Effective mass along ∇z from the ground state's density, in an orthorhombic lattice with space group Pcc2

In the infinite continuum, H = −∇² + (∇²√ρ)/√ρ has ground state √ρ, where

ρ = 1 + 0.2 C₁ − 0.2 C₂ − 0.6 C₃ + 0.2 C₄
C₁ = cos y
C₂ = cos x
C₃ = sin x sin y cos z
C₄ = sin 2z

The coordinates are the phases of the reciprocal basis vectors, in which ∇² = ∂x² + 0.75∂y² + 1.25∂z². For small k along ∇z the lowest band is φ|k|². Bound φ = m/m*, which is also a mean-field condensate's superfluid fraction at this density.

Bounds are rounded outwards (lower ones down, upper ones up). Percentages come from the printed numbers.

For periodic u, the state √ρ exp(iκ(z + u)) has energy κ²J, where J = ⟨ρ|∇(z + u)|²⟩ is a mean over the cell. The best u is exact to order κ², so φ = min J/1.25. Subdividing the cell proves 0.22 ≤ ρ ≤ 1.78, so φ ≥ 0.22. By Cauchy–Schwarz, any conserved current also gives a lower bound. A uniform one gives φ ≥ 1/⟨1/ρ⟩ ≥ 0.87, and straight streamlines (Leggett) the mean of each line's harmonic mean, φ ≥ 0.92. At fixed z, ρ averages to 1 + 0.2 sin 2z, so the best u(z) gives the harmonic mean of that, φ ≤ 0.980.

Any u has a residual r = ∇·ρ∇(z + u), and correcting it would lower J by exactly ⟨r (−∇·ρ∇)⁻¹ r⟩. Replacing ρ there by its extremes puts the minimum between J − R/0.22 and J − R/1.78, where R = ⟨r (−∇²)⁻¹ r⟩. These 13 waves are needed, with −∇²f = tf:

wave | t | mean square
f₁ = sin x sin y sin z | 3 | 1/8
f₂ = cos 2z | 5 | 1/2
f₃ = sin x sin y cos z | 3 | 1/8
f₄ = sin 2z | 5 | 1/2
f₅ = sin x sin 2y sin z | 5.25 | 1/8
f₆ = cos y cos 2z | 5.75 | 1/4
f₇ = sin 2x sin y sin z | 6 | 1/8
f₈ = cos x cos 2z | 6 | 1/4
f₉ = cos 2y sin 2z | 8 | 1/4
f₁₀ = cos 2x sin 2z | 9 | 1/4
f₁₁ = cos 2x cos 2y sin 2z | 12 | 1/8
f₁₂ = sin x sin y cos 3z | 13 | 1/8
f₁₃ = sin 4z | 20 | 1/2

∇z·∇C₁ = 0, ∇z·∇C₂ = 0, ∇z·∇C₃ = −1.25 f₁ and ∇z·∇C₄ = 2.5 f₂. So u = 0 has r = 0.75 f₁ + 0.5 f₂ and R = 0.75²×(1/8)/3 + 0.5²×(1/2)/5 ≈ 0.048438, giving 0.823 ≤ φ ≤ 0.979, which gains nothing from below. Next vary u in f₁ and f₂.

−∇·(C₁∇f₁) = (15/8) f₅
−∇·(C₂∇f₁) = 2 f₇
−∇·(C₃∇f₁) = (5/16) f₄ − (1/2) f₉ − (9/16) f₁₀ + (3/4) f₁₁
−∇·(C₄∇f₁) = (1/4) f₃ − (11/4) f₁₂
−∇·(C₁∇f₂) = 5 f₆
−∇·(C₂∇f₂) = 5 f₈
−∇·(C₃∇f₂) = (5/4) f₃ + (15/4) f₁₂
−∇·(C₄∇f₂) = 5 f₁₃

With coefficients c₁ and c₂, J = 1.25 − 0.1875 c₁ − 0.5 c₂ + 0.375 c₁² + 2.5 c₂². Near its minimum, u = 0.25 f₁ + 0.1 f₂ has J ≈ 1.2016 and
r = 0.0625 f₃ + 0.046875 f₄ − 0.09375 f₅ − 0.1 f₆ + 0.1 f₇ + 0.1 f₈ − 0.075 f₉ − 0.084375 f₁₀ + 0.1125 f₁₁ + 0.3625 f₁₂ − 0.1 f₁₃.
Then R ≈ 0.00367 (its largest parts being 34% from f₁₂, 12% from f₆ and 11% from f₈), so 0.947 ≤ φ ≤ 0.960. The best u has the symmetry of ∇z·∇ρ, and all such waves up to a cutoff give:

symmetrized waves in u | J/1.25 ≤ | φ ≥ | φ ≤ | width/(1 − φ) | time
11 with t ≤ 5 | 0.961 | 0.948 | 0.960 | 28% | 1 ms
26 with t ≤ 8 | 0.9597 | 0.9521 | 0.9588 | 16% | 1 ms
60 with t ≤ 14.25 | 0.9582 | 0.9561 | 0.9580 | 4.5% | 8 ms
136 with t ≤ 24 | 0.95770 | 0.95732 | 0.95765 | 0.78% | 4 ms
307 with t ≤ 42.75 | 0.957596 | 0.957532 | 0.957588 | 0.13% | 12 ms
405 with t ≤ 51.75 | 0.957582 | 0.957560 | 0.957580 | 0.047% | 25 ms

So 1.044299 ≤ m*/m ≤ 1.044321. Second order in ρ − 1 gives 1 − 0.048438/1.25, which is provably too high, by about 8.7% of 1 − φ. Along ∇x, φ lies in [0.9627, 0.9628], so that direction is lighter. Along ∇y, φ lies in [0.9669, 0.9670], so that direction is lighter.

Changing the modulation gives:

ρ | second order | certified φ
1 + 0.1 C₁ − 0.1 C₂ − 0.3 C₃ + 0.1 C₄ | 0.9903 | [0.9901, 0.9902]
1 − 0.2 C₂ − 0.6 C₃ + 0.2 C₄ | 0.9613 | [0.9583, 0.9584]
1 + 0.2 C₁ − 0.6 C₃ + 0.2 C₄ | 0.9613 | [0.9583, 0.9584]
1 + 0.2 C₁ − 0.2 C₂ + 0.2 C₄ | 0.9800 | [0.9789, 0.9790]
1 + 0.2 C₁ − 0.2 C₂ − 0.6 C₃ | 0.9813 | [0.9801, 0.9802]